Closed-walk bounds for the Γ-matrix Kitaev model on a bond-depleted kagome lattice, K = (3, 1, 1, 2)

Spins 3/2, each with five anticommuting Hermitian matrices Γ that square to 1, sit on an infinite kagome lattice with 1/3 of its bonds removed. Its 2D cell has six sites (A, B1, B2, C1, C2, D), and C1(−1,0) is C1 shifted by (−1,0) cells. Each cell's eight bonds form four symmetry classes:
class 1, K₁ = 3: A–C1, A–C2 (making three-site paths)
class 2, K₂ = 1: B1–C1(−1,0), B2–C2 (making dimers)
class 3, K₃ = 1: B1–D, B2–D(0,−1) (making three-site paths)
class 4, K₄ = 2: A–B1, A–B2(1,0) (making three-site paths)
A site uses a different Γ for each of its bonds in H = Σ K ΓᵢΓⱼ. Bound the ground-state energy per site, e, without assuming a flux sector.

Bounds are rounded outwards (lower ones down, upper ones up), and a tiny safety margin can shift even round values. Gaps come from the printed bounds.

Kitaev's mapping turns H into free Majorana fermions with conserved bond signs uᵢⱼ = −uⱼᵢ = ±1. For the best signs, e = −⟨|ε|⟩/2, averaged over the eigenvalues ε of Mᵢⱼ = iKuᵢⱼ. Row sums show |ε| ≤ 10. The moments μₙ = ⟨εⁿ⟩ count closed walks, and odd loops cancel against their reverses. Let w₁, w₂ be the mean product of iu around these loops, from −1 (π flux) to 1:
w₁: A–C1–B1(1,0)–A(1,0)–C2(1,0)–B2(1,0), one hexagon a cell
w₂: A–B1–D–B2(0,1)–C2(0,1)–A(0,1)–B2(1,1)–D(1,0)–B1(1,0)–C1, one decagon a cell
With ΣK² = 26 at A, 6 at B1, 10 at C1 and 2 at D,
  μ₂ = 10
  μ₄ = 754/3
  μ₆ = 6900 + 72w₁
  μ₈ = 192070 + 5376w₁
  μ₁₀ = 5386140 + 278160w₁ + 120w₂

Cauchy–Schwarz gives e ≥ −√μ₂/2 ≥ −1.5812. An even polynomial that touches t = |ε| from above at 3/2 and 11/2 uses more:
  249381 + 140860t² − 4688t⁴ + 64t⁶ − 362208t = (2t − 3)²(2t − 11)²(229 + 56t + 4t²) ≥ 0.
Averaging gives 362208⟨|ε|⟩ ≤ 2763991/3 + 4608w₁, which is at most 2777815/3, at w₁ = 1. So e ≥ −2777815/2173248 > −1.2782.

For a trial sector, take u = 1 along each bond as listed, but −1 on A–C2, repeated in every cell. Then w₁ = 1 and w₂ = 1, and this sector has μ₄ = 754/3 and μ₆ = 6972. Hölder's inequality gives e ≤ −√(μ₂³/μ₄)/2 ≤ −0.9973, and polynomials under |ε| of degree 8, 12, 16, 20 and 60 give −1.1114, −1.1883, −1.1932, −1.2086 and −1.2197. An uncertified band sum is −1.2215.

Any even polynomial above |ε| on [0, 10] bounds e from below once every loop is given its worst flux. A linear program picks one of each degree, and Sturm's theorem checks it. The last two columns describe the uncertified optimum, and like the gap they use the loop relations.
degree | loop types | e ≥ | with loop relations | relative gap to −1.2197 | touches at t | w₁, w₂
2 | 0 | −1.5812 | −1.5812 | 30% | 3.2 | –
4 | 0 | −1.5074 | −1.5074 | 24% | 2.9, 10.0 | –
6 | 1 | −1.2699 | −1.2699 | 4.1% | 1.2, 5.3 | 1
8 | 1 | −1.2660 | −1.2660 | 3.8% | 1.2, 5.3, 10.0 | 1
10 | 2 | −1.2530 | −1.2530 | 2.7% | 1.1, 4.5, 5.4 | 1, 1
12 | 4 | −1.2524 | −1.2523 | 2.7% | 1.1, 4.4, 5.4, 10.0 | 1, 1
14 | 6 | −1.2388 | −1.2385 | 1.5% | 0.8, 1.8, 4.9, 5.5 | 1, 1
16 | 12 | −1.2376 | −1.2371 | 1.4% | 0.8, 1.8, 4.9, 5.5 | 1, 1
18 | 24 | −1.2328 | −1.2311 | 0.93% | 0.6, 1.6, 4.8, 5.2, 5.6 | 1, 1
20 | 42 | −1.2328 | −1.2311 | 0.93% | 0.6, 1.6, 4.8, 5.2, 5.6 | 1, 1
The 1234 loop relations at degree 20 are among the linear inequalities that follow when two loops' signs fix that of a third.

The best lower bound is the table's entry for degree 18 with loop relations, from a separate polynomial that isn't printed. So −1.2311 ≤ e ≤ −1.2197. The 0.0114 between the bounds is too wide for this energy argument to fix the sign of w₁ or w₂.